Metropolis dynamics of a binary source with two bits of memory

A doubly infinite stationary sequence of bits continues with a 1 after 00, 01, 10 and 11 with probabilities 1/3, 3/4, 3/4 and 3/4. Each site flips at the rate min(1, new probability/old probability). Bound the generator's gap Δ in equilibrium.

All bounds are rounded outwards (lower ones down, upper ones up), and net rates and the certificate's g − Σa are rounded down. The percentage width comes from the printed bounds.

Minus the generator is H = Σhᵢ, where hᵢ flips site i (the dot), and is a projector times the sum g of its two rates:
context | 0 → 1 | 1 → 0 | g
00·00 | 9/128 | 1 | 137/128
00·01 10·00 | 27/64 | 1 | 91/64
00·10 00·11 01·00 11·00 | 1 | 8/9 | 17/9
01·01 10·10 10·11 11·01 | 1 | 4/27 | 31/27
01·10 01·11 11·10 11·11 | 1 | 1/3 | 4/3
10·01 | 1 | 32/81 | 113/81

Path coupling gives Δ ≥ κ if a one-site difference between two copies always heals faster, by κ, than it spreads. It spreads to a neighbour at the difference of that neighbour's two flip rates. The worst contexts, one for each net rate:
context | healing rate | spreading rates at offsets −2,−1,1,2 | net
0110·0001 | 91/64 | 20/27, 0, 119/128, 37/64 | −0.827
0100·0001 | 137/128 | 0, 37/64, 119/128, 37/64 | −65/64
0000·0000 | 137/128 | 45/128, 119/128, 119/128, 45/128 | −191/128
0000·0001 | 137/128 | 45/128, 119/128, 119/128, 37/64 | −55/32
1000·0001 | 137/128 | 37/64, 119/128, 119/128, 37/64 | −249/128
So it fails.

On 2 free sites (in parentheses) between fixed ones, the slowest blocks of H are
00(00,01,10,11)00: [[162,−81,−81,0], [−1152,2304,0,−1152], [−1152,0,2304,−1152], [0,−1024,−1024,2048]]/1152, characteristic polynomial x(x − 2)(576x² − 2257x + 1249), eigenvalues 0, 0.667, 2, 3.25
00(00,01,10,11)01 (and 1 more with this spectrum): [[1701,−1458,−243,0], [−3456,6912,0,−3456], [−3456,0,6912,−3456], [0,−3072,−512,3584]]/3456, characteristic polynomial x(x − 2)(3456x² − 12197x + 7049), eigenvalues 0, 0.728, 2, 2.80
01(00,01,10,11)01 (and 3 more with this spectrum): [[162,−81,−81,0], [−32,113,0,−81], [−72,0,153,−81], [0,−27,−12,39]]/81, eigenvalues 0, 1.06, 1.61, 3.09
10(00,01,10,11)01: [[1458,−729,−729,0], [−1728,3456,0,−1728], [−1728,0,3456,−1728], [0,−256,−256,512]]/1728, characteristic polynomial x(x − 2)(864x² − 2713x + 1201), eigenvalues 0, 0.533, 2, 2.61

On 3 free sites, the slowest blocks of H are
00(000,001,010,011,100,101,110,111)00: [[243,−81,−81,0,−81,0,0,0], [−1152,2790,0,−1152,0,−486,0,0], [−1152,0,3456,−1152,0,0,−1152,0], [0,−1024,−1024,3200,0,0,0,−1152], [−1152,0,0,0,2790,−486,−1152,0], [0,−1152,0,0,−1152,3456,0,−1152], [0,0,−1024,0,−1024,0,3200,−1152], [0,0,0,−1024,0,−384,−1024,2432]]/1152, eigenvalues 0, 0.488, 1.64, 2.08, 2.43, …
00(000,001,010,011,100,101,110,111)01 (and 1 more with this spectrum): eigenvalues 0, 0.548, 1.58, 2.02, 2.09, …
10(000,001,010,011,100,101,110,111)01: eigenvalues 0, 0.565, (68 − √817)/27, 1.72, 1.80, …

A short certificate, checked exactly, is M = 0.5{h₁,h₂} + 0.5{h₂,h₃} + {h₁,h₃} + ΣᵢΣ_P aᵢ(P) g(P) Pᵢ ≥ 0, where h = Σg(P) P, with one projector P for each context:
context | g | a₁, a₂, a₃ | g − Σa
00·00 | 137/128 | 0.4, 0.2, 0.33 | 0.1403125
00·01 | 91/64 | 1.15, −0.25, 0.38 | 0.141875
00·10 | 17/9 | 0.39, 0.98, 0.37 | 0.148
00·11 | 17/9 | 0.7, 0.64, 0.4 | 0.148
01·00 | 17/9 | 0.4, 1, 0.34 | 0.148
01·01 | 31/27 | 0, 1.2, −0.2 | 0.148
01·10 | 4/3 | −0.1, 1.4, −0.11 | 0.143
01·11 | 4/3 | 0.4, 0.9, −0.11 | 0.143
10·00 | 91/64 | 0.37, −0.2, 1.11 | 0.141875
10·01 | 113/81 | 0.9, −0.5, 0.85 | 0.145
10·10 | 31/27 | −0.15, 1.15, 0 | 0.148
10·11 | 31/27 | 0.85, 0.2, −0.05 | 0.148
11·00 | 17/9 | 0.36, 0.6, 0.78 | 0.148
11·01 | 31/27 | 0, 0.2, 0.8 | 0.148
11·10 | 4/3 | −0.1, 0.9, 0.39 | 0.143
11·11 | 4/3 | 0.6, 0.05, 0.54 | 0.143
The anticommutators have total weight 1 at each distance up to 2, as in H², and farther terms commute and have products ≥ 0. So the translates of M add up to at most H² − 0.1403125H, and Δ ≥ 0.1403125.

The transfer matrix on 00, 01, 10, 11 is [[8,4,0,0], [0,0,3,9], [3,9,0,0], [0,0,3,9]]/12. From x(x − 1)(48x² − 20x − 5) = 0 its top eigenvalue is 1, with left vector (3, 4, 4, 12) and right (1, 1, 1, 1). So P(000) = 2/23, P(001) = 1/23, P(010) = 1/23, P(011) = 3/23, P(100) = 1/23, P(101) = 3/23, P(110) = 3/23, P(111) = 9/23.

Upper bounds. A test function Σₓe^(ikx)uₓ gives Δ ≤ f/S, its Dirichlet form over its variance, per site. Below, [w] is 1 where the string w occurs and 0 elsewhere. For u = [00] at k = 0, f sums probability × rate × |change|² over one direction of each move that contributes: 00(1→0)0 1/92 × 1 × 4; 00(1→0)1 3/92 × 8/9 × 1; 10(1→0)00 3/368 × 1 × 4; 10(1→0)01 9/368 × 32/81 × 4; 10(1→0)1 9/92 × 4/27 × 1; 1(1→0)00 3/92 × 8/9 × 1; 1(1→0)01 9/92 × 4/27 × 1. S is the Fourier sum of the covariances at all distances. The best few distinct bounds from each length of string, with k the best multiple of π/2 or π/3 for each u:
u | mean | covariance at distance 0, 1, … | k | S | f | Δ ≤
[0] | 7/23 | 112/529, 20/529, 20/529 | 0 | 0.4616 | 815/3312 | 0.534
[00] | 3/23 | 60/529, 37/529, 65/1587 | 0 | 0.455 | 167/828 | 0.444
[11] | 12/23 | 132/529, 63/529, 45/2116 | 0 | 7644/12167 | 14/23 | 529/546
[000] | 2/23 | 42/529, 80/1587, 148/4761 | 0 | 0.332 | 521/3312 | 0.474
[111] | 9/23 | 126/529, 297/2116, 567/8464 | 0 | 0.732 | 171/184 | 1.27
[0000] | 4/69 | 260/4761, 56/1587, 320/14283, 592/42849 | 0 | 0.237 | 197/1656 | 0.502
Optimizing u on 3, 4, 5, 7, 9 sites (4, 8, 16, 64, 256 parameters, 0.5 s) gives Δ ≤ 0.399, 0.382, 0.377, 0.371, 0.370 at k = 0.

Lower bounds. Let εₘ be the least nonzero level of m consecutive terms with the worst fixed boundary. Terms more than 2 apart commute, so their products are ≥ 0, and ‖h‖ ≤ 17/9. Squaring the block and adding its translates, as Knabe did, then gives Δ ≥ (mεₘ − 2² × 17/9)/(m − 2), which no length below makes positive. More flexibly, a semidefinite program makes Σᵢⱼhᵢhⱼ/(m − |i − j|) − γΣhᵢ/m + Y⊗1 − 1⊗Y ≥ 0 on the block, where Y acts on the excited states of m − 1 terms, within each class of strings that they connect. Over all translates Y cancels and only distant products are missing, so H² ≥ γH and Δ ≥ γ.
m | largest matrix | εₘ ≥ | that boundary | unknowns in Y | γ | seconds
3 | 8 | 0.4883 | 00…00 | 96 | 0.160 | 0.05
4 | 16 | 0.3973 | 00…00 | 448 | 0.225 | 0.2
5 | 32 | 0.3495 | 00…00 | 1920 | 0.269 | 2
6 | 64 | 0.3245 | 00…00 | 7936 | 0.304 | 85
7 | 128 | 0.3123 | 00…00 | – | not run | 0.1
8 | 256 | 0.3076 | 00…00 | – | not run | 0.6

What mattered at m = 5. Each version of that inequality is limited by a worst block state (uncertified), whose products at distance 0, 1, … add up to about the best γ, in units of its energy. With Y = 0 it has 12, 23, 30, 23, 12% of its energy on successive terms, whereas Y forces equal shares.
version | % of its energy in the leading contexts | products by distance | γ
Y = 0 | 00·00: 49, 00·10: 10, 01·00: 10, 00·01: 7, the rest: 24 | 1.402, −0.992, −0.421, 0.010, 0.002 | none
no products beyond distance 2 | 00·00: 47, 00·10: 9, 01·00: 9, 00·01: 8, the rest: 27 | 1.398, −0.841, −0.392 | 0.165
full | 00·00: 33, 00·01: 11, 10·00: 11, 00·11: 9, the rest: 36 | 1.459, −0.800, −0.449, 0.037, 0.023 | 0.269

So 0.304 ≤ Δ ≤ 0.370, a width of 18% of the upper bound.